Density-matrix bounds for cyanogen iodide (ICN) as the C–I bond stretches, (8e, 7o)

The model geometry is linear, with these bond lengths in Å: C–I 2.00; C–N 1.16. From there C–I is set to r = 1.7, 2, 2.4, 2.9 and 3.4 Å, the pieces moving rigidly. At each point H is the Coulomb Hamiltonian of 8 electrons in the 7 natural orbitals of a ¹A₁ CASSCF/def2-SVP (core potential on I) solution, with 15 inner orbitals (8 a₁, 1 a₂, 3 b₁, 3 b₂) kept full. This finite model is defined by its integrals in double precision, and its lower bounds say nothing about the continuum.

Orbitals at 2 Å (C2v labels; main atomic weights):
1 (a₁): mainly s (σ); N 2s 77%, C 2p 12%
2 (a₁): σ(C–N); N 2p 65%, C 2p 17%
3 (b₁), 4 (b₂): π(C–N); N 2p 52%, C 2p 47%
5 (b₁), 6 (b₂): π*(C–N); C 2p 50%, N 2p 47%
7 (a₁): σ*(C–N); C 2s 37%, N 2p 24%, N 2s 17%

E(r) is H's lowest singlet eigenvalue, in millihartree (mEh) from −388.855 hartree. The correlation energy will mean its depth below the restricted Hartree–Fock solution of H that is reached from Φ, the closed-shell determinant of these orbitals with most weight in that state. How do the lower bounds hold up along this path, and do MP2 or coupled cluster fall below them?

Energy bounds are rounded outwards (lower ones down, upper ones up), and MP2, CCSD and CCSD(T) energies towards E. The bounds' gaps, and the percentages that follow, come from the printed numbers.

⟨H⟩ is linear in the one- and two-electron density matrices (the moments), so its minimum under conditions that every state obeys is a lower bound, here certified in interval arithmetic. The minimizing moments are called the optimum. With annihilators a, occupations n = a†a and their total N, ⟨B†B⟩ ≥ 0 for any linear combination B of monomials aa (D), a†a† (Q) or a†a (G). For aaa (T1) or a†aa (T2), the three-electron terms cancel in ⟨B†B + BB†⟩ ≥ 0. The moments are spin-invariant, and obey the sum rules ⟨X(N − 8)⟩ = ⟨XS_z⟩ = 0 for X = 1 or a†a.

Full CI gives the trial state Ψ (¹A₁), which is numerically exact, so the gaps below are the lower bounds' own slack.
r | natural occupations | weight of Φ | correlation energy | E ≤
1.7 Å | 1.99 1.98 1.94 1.94 0.06 0.06 0.02 | 0.93 | 127 | −61.252
2 Å | 1.99 1.98 1.94 1.94 0.06 0.06 0.02 | 0.93 | 130 | −129.326
2.4 Å | 1.99 1.98 1.94 1.94 0.06 0.06 0.02 | 0.93 | 131 | −92.669
2.9 Å | 1.99 1.98 1.94 1.94 0.06 0.06 0.02 | 0.93 | 131 | −17.611
3.4 Å | 1.99 1.98 1.94 1.94 0.06 0.06 0.02 | 0.93 | 131 | 43.056

Lower bounds, with each gap as a share of the correlation energy:
r | DQ | DQG | DQG+T1 | DQG+T1+T2
1.7 Å | −628 (446%) | −68.02 (5.3%) | −65.38 (3.3%) | −62.063 (0.64%)
2 Å | −703 (441%) | −136.26 (5.3%) | −133.61 (3.3%) | −130.169 (0.65%)
2.4 Å | −672 (442%) | −99.66 (5.3%) | −97.05 (3.3%) | −93.533 (0.66%)
2.9 Å | −603 (447%) | −24.58 (5.3%) | −22.04 (3.4%) | −18.482 (0.66%)
3.4 Å | −549 (452%) | 36.11 (5.3%) | 38.63 (3.4%) | 42.182 (0.67%)
mean seconds | 0.03 | 0.06 | 0.1 | 0.6

Next is the DQG optimum, uncertified. An eigenvalue is the least value of a condition's mean square over B with coefficients of norm 1 (– if above −10⁻⁵).
r | DQG gap | largest difference from Ψ's occupations | T1 eigenvalue | T2 eigenvalue | gap closed by T1
1.7 Å | 6.768 | 0.0074 | −0.0042 | −0.0055 | 39%
2 Å | 6.934 | 0.0076 | −0.0045 | −0.0058 | 38%
2.4 Å | 6.991 | 0.0077 | −0.0046 | −0.0061 | 37%
2.9 Å | 6.969 | 0.0077 | −0.0046 | −0.0062 | 36%
3.4 Å | 6.946 | 0.0076 | −0.0044 | −0.0063 | 36%

At 2 Å, Ψ has the leading weights |2222000⟩ 0.930, |2211110⟩ 0.019, |2202200⟩ 0.015 (digits are occupations of that point's natural orbitals, in order). The DQG optimum violates T2, for example on orbitals 1 [mainly s (σ)] and 7 [σ*(C–N)]. For B = a†₁↓a₇↓a₁↑ (braces are anticommutators), {B†, B} = n₁↑(1−n₁↓)n₇↓ + (1−n₁↑)n₁↓(1−n₇↓) = n₁↓ − n₁↑n₁↓ + n₁↑n₇↓ − n₁↓n₇↓ has the mean 0.0006 in Ψ, but −0.0005 in that optimum. Alone, this inequality gives E ≥ −136.17, closing 1.3% of the gap.

That optimum also violates T1, for example on orbitals 2 [σ(C–N)], 5, 6 [π*(C–N)] and 7 [σ*(C–N)]. Take B₁ = a₆↓a₆↑a₂↑, B₂ = a₅↓a₅↑a₂↑ and B₃ = a₇↓a₇↑a₂↑.
rounded mean of | Ψ | DQG
{B₁†, B₁} = n₂↑n₆↑n₆↓ + (1−n₂↑)(1−n₆↑)(1−n₆↓) = 1 − n₂↑ − n₆↑ − n₆↓ + n₂↑n₆↑ + n₂↑n₆↓ + n₆↑n₆↓ | 0.0231 | 0.0251
{B₂†, B₂} = n₂↑n₅↑n₅↓ + (1−n₂↑)(1−n₅↑)(1−n₅↓) | 0.0231 | 0.0251
{B₃†, B₃} = n₂↑n₇↑n₇↓ + (1−n₂↑)(1−n₇↑)(1−n₇↓) | 0.0015 | 0.0009
{B₁†, B₂} = [n₂↑ + (1−n₂↑)]a†₆↑a†₆↓a₅↓a₅↑ = a†₆↑a†₆↓a₅↓a₅↑ | 0.0049 | 0.0013
{B₁†, B₃} = [n₂↑ + (1−n₂↑)]a†₆↑a†₆↓a₇↓a₇↑ = a†₆↑a†₆↓a₇↓a₇↑ | 0.0030 | 0.0048
{B₂†, B₃} = [n₂↑ + (1−n₂↑)]a†₅↑a†₅↓a₇↓a₇↑ = a†₅↑a†₅↓a₇↓a₇↑ | 0.0030 | 0.0048
For B = B₁ + B₂ − 4B₃, the last column gives ⟨B†B + BB†⟩ = 0.0251 + 0.0251 + 16×0.0009 + 2×0.0013 − 8×0.0048 − 8×0.0048 = −0.0096, against 0.0320 in Ψ. Alone, this 3×3 block gives E ≥ −136.22, closing 0.6% of the gap.

At 2.4 Å, where the DQG gap is largest in mEh, Ψ has the leading weights |2222000⟩ 0.929, |2211110⟩ 0.019, |2202200⟩ 0.015. The DQG optimum violates T1, for example on orbitals 2 [σ(C–N)], 5, 6 [π*(C–N)] and 7 [σ*(C–N)]. Take B₁ = a₆↓a₆↑a₂↑, B₂ = a₅↓a₅↑a₂↑ and B₃ = a₇↓a₇↑a₂↑.
rounded mean of | Ψ | DQG
{B₁†, B₁} = n₂↑n₆↑n₆↓ + (1−n₂↑)(1−n₆↑)(1−n₆↓) = 1 − n₂↑ − n₆↑ − n₆↓ + n₂↑n₆↑ + n₂↑n₆↓ + n₆↑n₆↓ | 0.0234 | 0.0249
{B₂†, B₂} = n₂↑n₅↑n₅↓ + (1−n₂↑)(1−n₅↑)(1−n₅↓) | 0.0234 | 0.0249
{B₃†, B₃} = n₂↑n₇↑n₇↓ + (1−n₂↑)(1−n₇↑)(1−n₇↓) | 0.0018 | 0.0008
{B₁†, B₂} = [n₂↑ + (1−n₂↑)]a†₆↑a†₆↓a₅↓a₅↑ = a†₆↑a†₆↓a₅↓a₅↑ | 0.0050 | 0.0014
{B₁†, B₃} = [n₂↑ + (1−n₂↑)]a†₆↑a†₆↓a₇↓a₇↑ = a†₆↑a†₆↓a₇↓a₇↑ | 0.0031 | 0.0051
{B₂†, B₃} = [n₂↑ + (1−n₂↑)]a†₅↑a†₅↓a₇↓a₇↑ = a†₅↑a†₅↓a₇↓a₇↑ | 0.0031 | 0.0051
For B = B₁ + B₂ − 4B₃, the last column gives ⟨B†B + BB†⟩ = 0.0249 + 0.0249 + 16×0.0008 + 2×0.0014 − 8×0.0051 − 8×0.0051 = −0.0162, against 0.0360 in Ψ. Alone, this 3×3 block gives E ≥ −99.61, closing 0.7% of the gap.

That optimum also violates T2, for example on orbitals 2 [σ(C–N)], 3, 4 [π(C–N)], 5, 6 [π*(C–N)] and 7 [σ*(C–N)]. Take B₁ = a†₅↓a₆↓a₆↑, B₂ = a†₃↓a₆↓a₄↑ and B₃ = a†₃↓a₇↓a₂↑, with {B₁†, B₃} = 0.
rounded mean of | Ψ | DQG
{B₁†, B₁} = (1−n₅↓)n₆↑n₆↓ + n₅↓(1−n₆↑)(1−n₆↓) = n₅↓ − n₅↓n₆↑ − n₅↓n₆↓ + n₆↑n₆↓ | 0.0375 | 0.0390
{B₂†, B₂} = (1−n₃↓)n₄↑n₆↓ + n₃↓(1−n₄↑)(1−n₆↓) | 0.0086 | 0.0061
{B₃†, B₃} = n₂↑(1−n₃↓)n₇↓ + (1−n₂↑)n₃↓(1−n₇↓) | 0.0061 | 0.0060
{B₁†, B₂} = [n₆↓ + (1−n₆↓)]a†₃↓a†₆↑a₅↓a₄↑ = a†₃↓a†₆↑a₅↓a₄↑ | 0.0147 | 0.0156
{B₂†, B₃} = [(1−n₃↓) + n₃↓]a†₄↑a†₆↓a₇↓a₂↑ = a†₄↑a†₆↓a₇↓a₂↑ | −0.0015 | −0.0028
For B = B₁ − 2B₂ − B₃, the last column gives ⟨B†B + BB†⟩ = 0.0390 + 4×0.0061 + 0.0060 − 4×0.0156 − 4×0.0028 = −0.0042, against 0.0132 in Ψ. Alone, this 3×3 block gives E ≥ −99.64, closing 0.3% of the gap.

At 3.4 Å, Ψ has the leading weights |2222000⟩ 0.928, |2211110⟩ 0.019, |2202200⟩ 0.015. The DQG optimum violates T2, for example on orbitals 2 [σ(C–N)], 3, 4 [π(C–N)], 5, 6 [π*(C–N)] and 7 [σ*(C–I, C–N)]. Take B₁ = a†₅↓a₆↓a₆↑, B₂ = a†₃↓a₇↓a₂↑ and B₃ = a†₃↓a₆↓a₄↑, with {B₁†, B₂} = 0.
rounded mean of | Ψ | DQG
{B₁†, B₁} = (1−n₅↓)n₆↑n₆↓ + n₅↓(1−n₆↑)(1−n₆↓) = n₅↓ − n₅↓n₆↑ − n₅↓n₆↓ + n₆↑n₆↓ | 0.0378 | 0.0393
{B₂†, B₂} = n₂↑(1−n₃↓)n₇↓ + (1−n₂↑)n₃↓(1−n₇↓) | 0.0074 | 0.0068
{B₃†, B₃} = (1−n₃↓)n₄↑n₆↓ + n₃↓(1−n₄↑)(1−n₆↓) | 0.0089 | 0.0060
{B₁†, B₃} = [n₆↓ + (1−n₆↓)]a†₃↓a†₆↑a₅↓a₄↑ = a†₃↓a†₆↑a₅↓a₄↑ | 0.0148 | 0.0156
{B₂†, B₃} = [(1−n₃↓) + n₃↓]a†₂↑a†₇↓a₆↓a₄↑ = a†₂↑a†₇↓a₆↓a₄↑ | 0.0019 | 0.0034
For B = B₁ + B₂ − 2B₃, the last column gives ⟨B†B + BB†⟩ = 0.0393 + 0.0068 + 4×0.0060 − 4×0.0156 − 4×0.0034 = −0.0059, against 0.0140 in Ψ. Alone, this 3×3 block, the better of two tried, gives E ≥ 36.15, closing 0.6% of the gap.

MP2, CCSD (iterated from the CISD amplitudes) and CCSD(T) are floating-point values for the same H, on the restricted Hartree–Fock solution that Φ relaxes to.
r | HOMO–LUMO gap (hartree) | MP2 | CCSD | CCSD(T)
1.7 Å | 0.82 | −57.5 | −59.30 | −59.80
2 Å | 0.83 | −124.9 | −127.40 | −127.84
2.4 Å | 0.83 | −88.1 | −90.70 | −91.15
2.9 Å | 0.83 | −13.3 | −15.6 | −16.07
3.4 Å | 0.83 | 46.7 | 45.04 | 44.64
All the values shown lie above the upper bounds, and so above E.

One point's lower bound and another's upper bound enclose E(3.4 Å) − E(2 Å), which the trial energies put at 172.382.
conditions | at least | at most | width over that
DQG | 36.11 − (−129.326) = 165.436 | 43.056 − (−136.26) = 179.316 | 8.1%
DQG+T1 | 38.63 − (−129.326) = 167.956 | 43.056 − (−133.61) = 176.666 | 5.1%
DQG+T1+T2 | 42.182 − (−129.326) = 171.508 | 43.056 − (−130.169) = 173.225 | 1.0%
DQG proves that 2 Å is the lowest of these points in this orbital space, whereas DQ cannot rule out 1.7 Å, 2.4 Å, 2.9 Å or 3.4 Å.